Bose–Hubbard model on the body-centred tetragonal lattice at filling 1

Each site of the infinite body-centred tetragonal lattice (square layers, each site above the centre of a square) holds any number of bosons, n = b†b. A site has 4 in-plane bonds and 8 interlayer bonds.
H = −Σ_in-plane K_ij − 3 Σ_interlayer K_ij + Σ u_i, with K_ij = b_i†b_j + h.c. and u = 50n(n − 1).
Bound e, the lowest energy per site at mean density ⟨n⟩ = 1.

Bounds and percentage ranges are rounded outwards (lower ends down, upper ends up). Gaps and other percentages come from the printed numbers.

Anderson's bound writes H as a sum of overlapping cluster Hamiltonians h, each at least its lowest level. A chemical potential handles the density: replacing u by v = u − 3n shifts e by −3. Each h conserves N = Σ n, so small N can be diagonalized (levels at or near the minimum are rounded down, to certified floors). For the tail of large N, h is bounded by a sum of one-site floors, since ±K_ij ≤ n_i + n_j.
An in-plane bond has h = −K₁₂ + (1/28)(v₁ + v₂). On |1, 1⟩, |2, 0⟩ (symmetrized) it is [−3/14, −2; −2, 47/14]. For N = 0…2 the lowest levels are 0, −1.107, −1.1098. For whole n the floor is (25/14)n² − (81/28)n ≥ 2n − 87/28 on each end, so h ≥ 2N − 87/14, which is at least −0.2143 from N = 3 on.
An interlayer bond has 3 times the h of an in-plane bond.
So e ≥ 3 + 2 × (−1.1098) + 4 × (−3.3294) ≥ −12.538.

For the star of bonds around a site, let h be 0.42u − 14.3n at the centre, plus the mean of 0.09u − 2.4n − 2K over its 4 in-plane neighbours, plus the mean of 0.49u − 12.93n − 12K over its 8 interlayer neighbours. For N = 0…16 the lowest levels are 0, −15.649, −19.317, −22.442, −25.141, −27.462, −29.422, −31.027, −32.291, −33.28, −34.059, −34.644, −35.002, −35.0033, −34.281, −33.153, −31.735, and none is below −30.050 from there to N = 23. For whole n the floor is 21n² − 49.3n ≥ 3n − 31.3 on the centre, 1.125n² − 2.225n ≥ 3n − 5.95 on each of 4 tips and 3.0625n² − 6.17875n ≥ 3n − 6.11625 on each of 8 tips, so h ≥ 3N − 104.03, which is at least −32.03 from N = 24 on. The stars add up to H with u replaced by u − 29.63n, so e ≥ 29.63 − 35.0033 ≥ −5.374.

Trial states bound e from above. The best Gutzwiller product of one-site states that was found has probabilities P(0), P(1), … ≈ 0.112, 0.778, 0.108, 0.002, <0.001, … with |⟨b⟩| = 0.73. From its unrounded amplitudes, on-site energy 11.44 and hopping −14.9937 give e ≤ −3.553. Products of clusters of 2 sites, holding 1/8 of the interlayer bonds, give −3.603. Those of 3 sites, holding 1/6 of the in-plane bonds and 1/6 of the interlayer bonds, give −3.625. Those of 4 sites, holding 1/4 of the in-plane bonds and 1/4 of the interlayer bonds, give −3.665.

In the table, a cluster's bonds first have equal weights within a class, each with its share of its ends. Then each u, n and bond gets its own weight. The chemical potential is optimized for every entry. Sectors up to the listed N are certified one by one, on symmetric states, which hold the lowest level by Perron–Frobenius. A 4-clique is four mutually bonded sites. An asterisk means that the tail's floor is reached, so a higher N could do better. Gaps from the reweighted bounds to −3.665 are relative to T = 15.0, the size of the hopping energy in the cluster product.
clusters | sites | N ≤ | states in the largest sector | e ≥ (equal) | e ≥ (reweighted) | gap | seconds
bonds | 2, 2 | 24 | 13 | −12.537 | −12.537 | 59% | 0.2
triangles | 3 | 6 | 16 | −9.589 | −9.468 | 39% | 0.1
4-cliques | 4 | 8 | 29 | −8.162 | −8.162 | 30% | 0.05
stars | 13 | 22 | 85558 | −6.518* | −5.371* | 11% | 92

For the stars, leaving the weights of n or of u unoptimized gives −5.379 or −5.648. With all weights free, also making equivalent sites agree on every P(n) up to n = 4 gives −5.325. Thus −5.325 ≤ e ≤ −3.665, and the Gutzwiller bound is too high by 0.74% to 12% of T.

With the hopping scaled by s, using reweighted 4-cliques:
s | e ≥ | Gutzwiller e ≤ | its largest |⟨b⟩|
1/4 | −0.417 | 0.000 | 0
1/2 | −1.827 | 0.000 | 0
3/4 | −4.420 | −0.586 | 0.53
5/4 | −12.802 | −7.796 | 0.81
3/2 | −18.056 | −12.733 | 0.86
2 | −29.656 | −23.764 | 0.91
As e is concave in s, the true hopping energy at s = 1 is at least (−29.656 + 3.665)/1 = −25.991 and at most (−3.665 + 0.417)/0.75 < −4.330.